Mean-field theory and entanglement in the XY model on a triangle

Each site has a spin ½ with Pauli matrices X, Y, Z, and a string is a product of these. Is the lowest energy of a product of single-site states also a lower bound on the lowest eigenvalue E₀?
  (a) H = −3X₁X₂ − 3X₁X₃ − 3X₂X₃ − 2Y₁Y₂ − 2Y₁Y₃ − 2Y₂Y₃
  (b) H = −3X₁X₂ − 3X₁X₃ − 3X₂X₃ + Y₁Y₂ + Y₁Y₃ + Y₂Y₃

Bounds are rounded outwards (lower ones down, upper ones up). Percentages come from the rounded numbers as printed.

(a) Such a product, with Bloch vectors (xᵢ, yᵢ, zᵢ), has the energy E = −3x₁x₂ − 3x₁x₃ − 3x₂x₃ − 2y₁y₂ − 2y₁y₃ − 2y₂y₃. Each vector has length at most 1, so with one Lagrange multiplier for each site,
  L = 6(x₁² + y₁²) + 6(x₂² + y₂²) + 6(x₃² + y₃²) ≤ 18,
and completing the squares gives
  2E + L = (3/2)(2x₁ − x₂ − x₃)² + (9/2)(x₂ − x₃)² + (2/3)(3y₁ − y₂ − y₃)² + (4/3)(2y₂ − y₃)² + 4y₃².
So every product of single-site states, and every mixture of them, has E ≥ −9.

Now allow entanglement, and take the state (unnormalized, with Z = 1 on ↑):
  2|↑↑↑⟩ − 3|↑↑↓⟩ − 3|↑↓↑⟩ + 6|↑↓↓⟩ − 3|↓↑↑⟩ + 6|↓↑↓⟩ + 6|↓↓↑⟩ − |↓↓↓⟩ on sites 1, 2 and 3, with ⟨X₁X₂⟩ = ⟨X₁X₃⟩ = ⟨X₂X₃⟩ = 6/7, ⟨Y₁Y₂⟩ = ⟨Y₁Y₃⟩ = ⟨Y₂Y₃⟩ = 3/7
This gives ⟨H⟩ = −3·(6/7) − 3·(6/7) − 3·(6/7) − 2·(3/7) − 2·(3/7) − 2·(3/7) = −72/7 ≤ −10.2857. That is 14% deeper than the bound on products. So mean-field theory gives no lower bound, and every ground state is entangled.

On any set of mutually anticommuting strings P, Σ⟨P⟩² ≤ 1, because the operator Σ⟨P⟩P has the mean Σ⟨P⟩² and squares to that same number. These inequalities can be added with weights. The weighted sets
  1 × {X₁X₃, Y₁Y₂}
  1 × {X₂X₃, Y₁Y₃}
  1 × {X₁X₂, Y₂Y₃}
add up to ⟨X₁X₂⟩² + ⟨X₁X₃⟩² + ⟨X₂X₃⟩² + ⟨Y₁Y₂⟩² + ⟨Y₁Y₃⟩² + ⟨Y₂Y₃⟩² ≤ 3. By Cauchy–Schwarz, with each squared coupling divided by its coefficient in that sum,
  ⟨H⟩² ≤ 3·(9 + 9 + 9 + 4 + 4 + 4) = 117,
so all states have ⟨H⟩ ≥ −3√13 ≥ −10.8167.

Hence −10.8167 ≤ E₀ ≤ −10.2857, a gap of 5.2% of the trial energy's depth below the spectrum's mean (at 0). Numerically (uncertified) E₀ ≈ −10.2915, so the lower bound has 99% of the slack.

(b) Here E = −3x₁x₂ − 3x₁x₃ − 3x₂x₃ + y₁y₂ + y₁y₃ + y₂y₃. With
  L = 6(x₁² + y₁²) + 6(x₂² + y₂²) + 6(x₃² + y₃²) ≤ 18,
we have
  2E + L = (3/2)(2x₁ − x₂ − x₃)² + (9/2)(x₂ − x₃)² + (1/6)(6y₁ + y₂ + y₃)² + (5/42)(7y₂ + y₃)² + (40/7)y₃².
So every product of single-site states has E ≥ −9.

Now allow entanglement, and take the state:
  3|↑↑↑⟩ + 4|↑↑↓⟩ + 4|↑↓↑⟩ + 2|↑↓↓⟩ + 4|↓↑↑⟩ + 2|↓↑↓⟩ + 2|↓↓↑⟩ + 5|↓↓↓⟩ on sites 1, 2 and 3, with ⟨X₁X₂⟩ = ⟨X₁X₃⟩ = ⟨X₂X₃⟩ = 46/47, ⟨Y₁Y₂⟩ = ⟨Y₁Y₃⟩ = ⟨Y₂Y₃⟩ = −6/47
This gives ⟨H⟩ = −3·(46/47) − 3·(46/47) − 3·(46/47) − 6/47 − 6/47 − 6/47 = −432/47 ≤ −9.1914. That is 2.1% deeper than the bound on products, so the ground state is entangled.

The weighted sets
  1 × {X₁X₃, Y₁Y₂}
  1 × {X₂X₃, Y₁Y₃}
  1 × {X₁X₂, Y₂Y₃}
add up to ⟨X₁X₂⟩² + ⟨X₁X₃⟩² + ⟨X₂X₃⟩² + ⟨Y₁Y₂⟩² + ⟨Y₁Y₃⟩² + ⟨Y₂Y₃⟩² ≤ 3. By Cauchy–Schwarz,
  ⟨H⟩² ≤ 3·(9 + 9 + 9 + 1 + 1 + 1) = 90,
so all states have ⟨H⟩ ≥ −3√10 ≥ −9.4869.

Hence −9.4869 ≤ E₀ ≤ −9.1914, a gap of 3.2% of the trial energy's depth below the spectrum's mean (at 0). Numerically E₀ ≈ −9.2111, so the lower bound has 93% of the slack.